Certifying the spin gap of a C₁₀H₁₀ hydrocarbon with one triangle in the Hubbard model

The molecule is C₁₀H₁₀, with the SMILES C=CC(C=C)=CC1=CC1=C. Its 10 carbons, numbered in that order, have one π orbital each, and the 10 bonds are 1–2–3–4–5, 6–7–8–9–10, 3–6 and 7–9. The Hamiltonian is H = −Σ tᵢⱼhᵢⱼ + U Σ nᵢ↑nᵢ↓, where hᵢⱼ = Σσ (c†ᵢσ cⱼσ + h.c.) hops along a bond. The hopping tᵢⱼ is 0.9 on 2–3, 3–4, 6–7, 7–9 and 8–9, and 1.1 on the other bonds, with U = 4.

For 10 π electrons in this finite lattice model, E(S) is the lowest energy with total spin S. Which spin lies lowest, and by how much?

Bounds are rounded outwards (lower ones down, upper ones up). Gaps and percentages come from the rounded numbers.

The Hückel levels are −2.311, −1.854, −1.100, −0.803, −0.331, 0.477, 1.100, 1.308, 1.493 and 2.020, so 10 free electrons close a shell below a gap of 0.808. Atom by atom, the frontier orbitals are (0.27, 0.08, −0.30, 0.08, 0.27, −0.22, 0.28, 0.42, −0.19, −0.64) at −0.331 and (0.40, −0.17, −0.39, −0.17, 0.40, 0.45, 0.24, −0.41, −0.08, 0.17) at 0.477. The odd ring on atoms 7, 8 and 9 puts the graph outside Lieb's theorem. The table has the first four of the six possible spins.

S | multiplets | free electrons | E(S) ≤ (Lanczos vector)
0 | 19,404 | −12.80 | −5.919
1 | 29,700 | −11.99 | −5.422
2 | 12,375 | −10.09 | −4.455
3 | 1,925 | −7.68 | −3.440

The trial states suggest Δ = E(1) − E(0) ≈ 0.497, but a positive lower bound on Δ needs a lower bound on E(1) above −5.919. We minimize ⟨H⟩ over moments for which ⟨A†B⟩ is a positive semidefinite matrix, and verify the dual solution in interval arithmetic. The sector enters as ⟨A†Z⟩ = 0 for Z = Σnᵢ − 10 and the total Sᶻ − S and S⁺, which annihilate a multiplet's top state. Moments are averaged over the symmetry (1↔5, 2↔4). Rung 0 draws A and B from 1, cᵢσ, nᵢ, nᵢ↑nᵢ↓, cᵢ↑cᵢ↓ and the spins Sᵢ, and each later rung adds a family, all together with adjoints, spin-rotated images and i ↔ j.

rung | added | moments | seconds | E(0) ≥ | E(1) ≥ | Δ ≥ | Δ ≤
0 | – | 231 and 421 | 0.4 | −12.596 | −11.893 | −5.974 | 7.174
1 | nᵢ↓cᵢ↑ on the 10 atoms | 322 and 603 | 0.6 | −6.703 | −6.273 | −0.354 | 1.281
2 | Sᶻᵢcⱼ↑ + S⁻ᵢcⱼ↓ on the 10 bonds | 636 and 1262 | 3.6 | −6.149 | −5.724 | 0.195 | 0.727
3 | Sᶻᵢcₖ↑ + S⁻ᵢcₖ↓ on the 10 pairs i, k two bonds apart | 1109 and 2327 | 16 | −6.033 | −5.641 | 0.278 | 0.611
4 | nᵢcⱼ↑ on the 10 bonds | 1719 and 3589 | 46 | −6.021 | −5.597 | 0.322 | 0.599
5 | c†ᵢσ cⱼσ′ and cᵢσ cⱼσ′ on the 10 bonds | 1985 and 4316 | 69 | −6.018 | −5.592 | 0.327 | 0.596

Rung 2 is the first to prove Δ > 0, and the last bracket is 54% as wide as the expected gap. For the other spins, rung 1 without the condition on S⁺ gives E(S) ≥ −5.350 for all S ≥ 2. So the ground state is a singlet, and these bounds put every other spin at least 0.327 higher. The differences of each rung's two lower bounds, 0.430, 0.425, 0.392, 0.424 and 0.426 from rung 1 on, are only estimates. At rung 2, a rotation-invariant mixture with only ⟨S²⟩ ≥ 2 has 636 moments and gives E(1) ≥ −6.166, a loss of 0.442. Keeping Sᶻ = 1 but dropping the condition on S⁺ gives −5.729, a loss of 0.005.

Some uncertified moments at rung 5, beside the symmetry-averaged trial states', are:

moment | S = 0, optimum | S = 0, trial | S = 1, optimum | S = 1, trial
⟨Sᶻ₁⟩ | 0.000 | 0.000 | 0.155 | 0.165
⟨Sᶻ₂⟩ | 0.000 | 0.000 | −0.025 | −0.051
⟨Sᶻ₃⟩ | 0.000 | 0.000 | 0.153 | 0.201
⟨Sᶻ₆⟩ | 0.000 | 0.000 | 0.119 | 0.105
⟨Sᶻ₇⟩ | 0.000 | 0.000 | 0.066 | 0.071
⟨Sᶻ₈⟩ | 0.000 | 0.000 | 0.268 | 0.309
⟨Sᶻ₉⟩ | 0.000 | 0.000 | −0.045 | −0.089
⟨Sᶻ₁₀⟩ | 0.000 | 0.000 | 0.179 | 0.177
⟨h₁₂⟩ | 1.388 | 1.421 | 1.248 | 1.279
⟨h₂₃⟩ | 0.615 | 0.548 | 0.750 | 0.721
⟨h₃₆⟩ | 1.254 | 1.307 | 0.890 | 0.783
⟨h₆₇⟩ | 0.716 | 0.597 | 0.978 | 1.023
⟨h₇₈⟩ | 1.292 | 1.372 | 0.816 | 0.736
⟨h₇₉⟩ | 0.414 | 0.391 | 0.555 | 0.497
⟨h₈₉⟩ | 0.508 | 0.431 | 0.667 | 0.677
⟨h₉,₁₀⟩ | 1.413 | 1.449 | 1.224 | 1.293
electrons per orbital at −0.803 | 1.720 | 1.707 | 1.632 | 1.630
electrons per orbital at −0.331 | 1.568 | 1.610 | 1.164 | 1.134
electrons per orbital at 0.477 | 0.406 | 0.362 | 0.829 | 0.865
electrons per orbital at 1.100 | 0.252 | 0.255 | 0.296 | 0.293

For other values of U the first rungs give these lower bounds on Δ.

U | E(0) ≤ | E(1) ≤ | difference | rung 1 | rung 2 | rung 3
1 | −10.472 | −9.781 | 0.691 | 0.527 | 0.630 | 0.647
2 | −8.571 | −7.949 | 0.622 | 0.153 | 0.453 | 0.493
8 | −3.411 | −3.104 | 0.307 | −0.531 | 0.040 | 0.142
16 | −1.783 | −1.619 | 0.164 | −0.363 | 0.007 | 0.082